Cutting planes from counting electrons and coupling spins: two empty orbitals and three lone pairs of the cation [NH2+]=C=O with its C–O bond stretched to 2.70 Å

The cation CH₂NO⁺ (SMILES [NH2+]=C=O), with its C–O bond stretched from 1.12 to 2.70 Å. It lies in the yz plane. We keep 6 electrons in 5 localized RHF/cc-pVDZ orbitals, and freeze the other 16. Filled in the mean field: 1 = sp(C), 2 = px(O), 3 = py(O). Empty: 4 = py(C), 5 = pz(O).

H = Σ h_pq E_pq + ½ Σ (pq|rs)(E_pq E_rs − δ_qr E_ps), where E_pq = a_p†a_q + b_p†b_q, and a and b annihilate up and down electrons. Our bounds are for this finite model, defined by these rounded integrals, with h_pq = h_qp, (pq|rs) = (qp|rs) = (rs|pq) and all others zero. All energies are in millihartree.
h11 = −2435, h22 = −3350, h33 = −3349, h44 = −1968, h55 = −3376, h15 = −77, h34 = 44
(11|11) = 664, (11|22) = 223, (11|33) = 223, (11|44) = 568, (11|55) = 238, (22|22) = 801, (22|33) = 721, (22|44) = 189, (22|55) = 723, (33|33) = 801, (33|44) = 190, (33|55) = 723, (44|44) = 606, (44|55) = 199, (55|55) = 806
(14|14) = 97, (15|15) = 6, (23|23) = 40, (25|25) = 40, (34|34) = 1, (35|35) = 40, (45|45) = 1
(11|15) = −38, (11|34) = 9, (22|15) = 30, (22|34) = −19, (33|15) = 30, (33|34) = −22, (44|15) = −34, (44|34) = 10, (55|15) = 34, (55|34) = −19
(12|25) = 2, (13|14) = 3, (13|35) = 2, (14|35) = 1, (14|45) = −8, (15|34) = −2, (23|24) = −1, (35|45) = −1

How far can a lower bound on the energy E of the lowest singlet be raised by linear inequalities that can be derived by hand, with no new matrix conditions? The variational 2-RDM (two-electron reduced density matrix) lower bound, or bootstrap, is a semidefinite program. Its unknowns are the one- and two-body moments (expectation values), and it minimizes ⟨H⟩ under conditions that the true state meets. The moments that it finds, the minimizer, need not be those of any state. They can be taken real, and averaged over spin rotations and the changes of orbitals' signs that leave H unchanged. We start with the sum rules ⟨N⟩ = 6, ⟨E_pq N⟩ = 6⟨E_pq⟩ and ⟨S²⟩ = 0, and with ⟨O†O⟩ ≥ 0 for every O that removes two electrons (the P condition), adds two (Q) or moves one (G). At each step we try several further conditions, and keep the cheapest that gains at least three quarters as much as the best.

For orbital 1, say, α1 = a1†a1, β1 = b1†b1, α1′ = 1 − α1, n1 = E11, m1 = 2 − n1, S1 is its spin, and z1, s1 and d1 project on zero, single and double occupation. A configuration lists the number of electrons in each orbital. The upper bound comes from a trial state, here the lowest singlet eigenvector, at −11467.117. Its main configurations, with their weights rounded down, are 22200 66.4%, 22002 21.7%, 20202 9.1%, 02220 1.6%, 02022 0.57%, 00222 0.23%. Numbers are computed in floating point unless they are called proved. Proved bounds are rounded outwards. Unproved energies and gains can be off by 1 in their last digit, as we round them so that they add up. Working uses the printed numbers, an expectation value given without working uses the unrounded moments, and a 0 may be a small number rounded.

Step 1. P, Q and G give −11468.247, which leaves a gap of 1.130. We show a few of the moments, rounded, in units of 10⁻⁴. We mostly pick ones that differ a lot from the trial state's, or that a test below depends on.
moment | meaning | trial state | minimizer
d4 | py(C) doubly occupied | 247 | 263
m3 | holes in py(O) | 4475 | 5564
z1 | sp(C) empty | 244 | 268
m1n4 | holes in sp(C) times electrons in py(C) | 996 | 1210
S1·S5 | spin correlation of sp(C) and pz(O) | −11 | −77
S3·S5 | spin correlation of py(O) and pz(O) | 3 | −1699
E32² | a pair from px(O) to py(O) | 2899 | 2160
Against the trial state, the minimizer changes the terms of H that move no electrons by −7.48. Among the others, it saves most on moving a pair from px(O) to py(O) (−2.96), then an electron from sp(C) to pz(O) (−1.40).

To find the numbered tests, we scan thousands of simple inequalities at the minimizer, and pick a few that it breaks, favouring short ones with a large estimated gain.

(1) The spin of pz(O) can couple to sp(C) only while that holds one electron, and S1·S5 is −¾ in a singlet and ¼ in a triplet. So S1·S5 ≥ −¾ s1.
⟨¾ s1 + S1·S5⟩ = ¾(70) + (−77) = −24.5, which is impossible. The trial state gives 1.7.

(2) X = α4 + β4 − α1′ takes integer values, so X(X − 1) ≥ 0.
⟨½X(X − 1)⟩ = ⟨α1′ − α1′α4 − α1′β4 + α4β4⟩ = 303 − 302 − 303 + 263 = −39, which is impossible. The trial state gives 1.5.

A triangle inequality says that the probabilities of an occupation pattern on three spin orbitals and of its opposite have a nonnegative sum.
A condition's cost is its number of Lagrange multipliers: one for an equation or inequality, and r(r + 1)/2 for each spin block with r rows, which makes 1000 for P, Q and G. Its gain is the rise in the bound when we add it and solve again.
condition | cost | gain
(1) alone | 1 | 0.014
(2) alone | 1 | 0.364
(1) and (2) | 2 | 0.364
(1) for every choice of orbitals | 20 | 0.015
(2) for every choice of orbitals | 20 | 0.364
all triangle inequalities | 240 | 0.376
We keep (2) alone, and the gap falls to 0.766.

Step 2.
moment | meaning | trial state | minimizer
d4 | py(C) doubly occupied | 247 | 271
m3 | holes in py(O) | 4475 | 5271
m1n4 | holes in sp(C) times electrons in py(C) | 996 | 1086
S3·S5 | spin correlation of py(O) and pz(O) | 3 | −1294
E32² | a pair from px(O) to py(O) | 2899 | 2353

(3) X = n4 − m1, the electrons in sp(C) and py(C) less 2, takes integer values, so X² ≥ X.
⟨X⟩ = ⟨n4 − m1⟩ = 573 − 543 = 30
⟨X²⟩ = ⟨m1 + n4 + 2 z1 + 2 d4 − 2 m1n4⟩ = 543 + 573 + 2(264) + 2(271) − 2(1086) = 14
⟨½X(X − 1)⟩ = ½(14) − ½(30) = −8, which is impossible. The trial state gives 0.5.

(4) The spin of py(O) can couple to py(C) only while that holds one electron. So S3·S4 ≥ −¾ s4.
⟨¾ s4 + S3·S4⟩ = ¾(30) + (−46) = −23.5, which is impossible. The trial state gives 1.7.

condition | cost | gain
(3) alone | 1 | 0.036
(4) alone | 1 | 0.004
(3) for every choice of orbitals | 10 | 0.036
(4) for every choice of orbitals | 20 | 0.004
(1) for every choice of orbitals | 20 | 0.004
all triangle inequalities | 240 | 0.012
The last addition has cut the gain of all triangle inequalities from 0.376 to 0.012. We keep (3) alone, and the gap falls to 0.730.

Step 3.
moment | meaning | trial state | minimizer
z1 | sp(C) empty | 244 | 267
m1m3 | holes in sp(C) times holes in py(O) | 248 | 882
S3·S4 | spin correlation of py(O) and py(C) | −10 | −49
S3·S5 | spin correlation of py(O) and pz(O) | 3 | −802
E32² | a pair from px(O) to py(O) | 2899 | 2561

(5) Let T = S1 + S3 + S4, the spin of sp(C), py(O) and py(C), and X = s3 − s1 − s4. If just 3 is singly occupied, X = 1 and a spin is left over, so T² ≥ ¾. Otherwise X ≤ 0. So T² ≥ ¾X.
⟨T² − ¾X⟩ = ⟨(3/2) s1 + (3/2) s4 + 2 S1·S3 + 2 S1·S4 + 2 S3·S4⟩ = (3/2)(11) + (3/2)(24) + 2(−10) + 2(2) + 2(−49) = −61.5, which is impossible. The trial state gives 26.4. Mixing in 61.5/87.9 ≈ 70% of the trial state would repair it, so alone it can close at most that much of the gap.

(6) The spin of py(C) can't pair fully with px(O) and py(O) at once. They have spin j ≤ 1, and its product with a spin ½ is at least −(j + 1)/2. So S4·(S2 + S3) ≥ −s4.
⟨s4 + S2·S4 + S3·S4⟩ = 24 + (−4) + (−49) = −29, which is impossible. The trial state gives 5.5. So alone it can close at most 29/34.5 ≈ 84% of the gap.

condition | cost | gain
(5) alone | 1 | 0.006
(6) alone | 1 | 0.009
(1) for every choice of orbitals | 20 | 0.008
(5) for every choice of orbitals | 30 | 0.006
(6) for every choice of orbitals | 30 | 0.009
all triangle inequalities | 240 | 0.019
We keep all triangle inequalities, and the gap falls to 0.711.

One more scan finds no promising inequality that differs much from the earlier tests, so we stop.

Erdahl's T1 condition is ⟨O†O + OO†⟩ ≥ 0 for any sum O of products of three annihilators. The three-body terms cancel. T2 is like T1, but for products of a creator followed by two annihilators. T2′ extends T2 by letting each of its two squares add its own single annihilators, on any of the same orbitals, to O.
These three additions cost 242, and close 37% of the gap. Leaving out each addition in turn would lose 0.000, 0.043 and 0.019. So (2) could now be dropped. For comparison, P, Q and G would leave 0.282 with all of T1 at a cost of 875, or 0.037 with all of T2′ at a cost of 10455. On top of all of T2′, our inequalities would add next to nothing.

For the conditions that we kept, the Lagrange multipliers write H as a constant plus terms with nonnegative expectation values (a sum-of-squares certificate, too long to print). Rounding them and the trial state, checking in exact arithmetic and rounding the result outwards proves −11467.828 ≤ E ≤ −11467.116.
Evaluating the certificate in the trial state shows where the remaining gap is, rounded so as to add up: 0.051 in P, 0.215 in Q, 0.425 in G, 0.006 in (2), 0.006 in (3) and 0.008 in all triangle inequalities.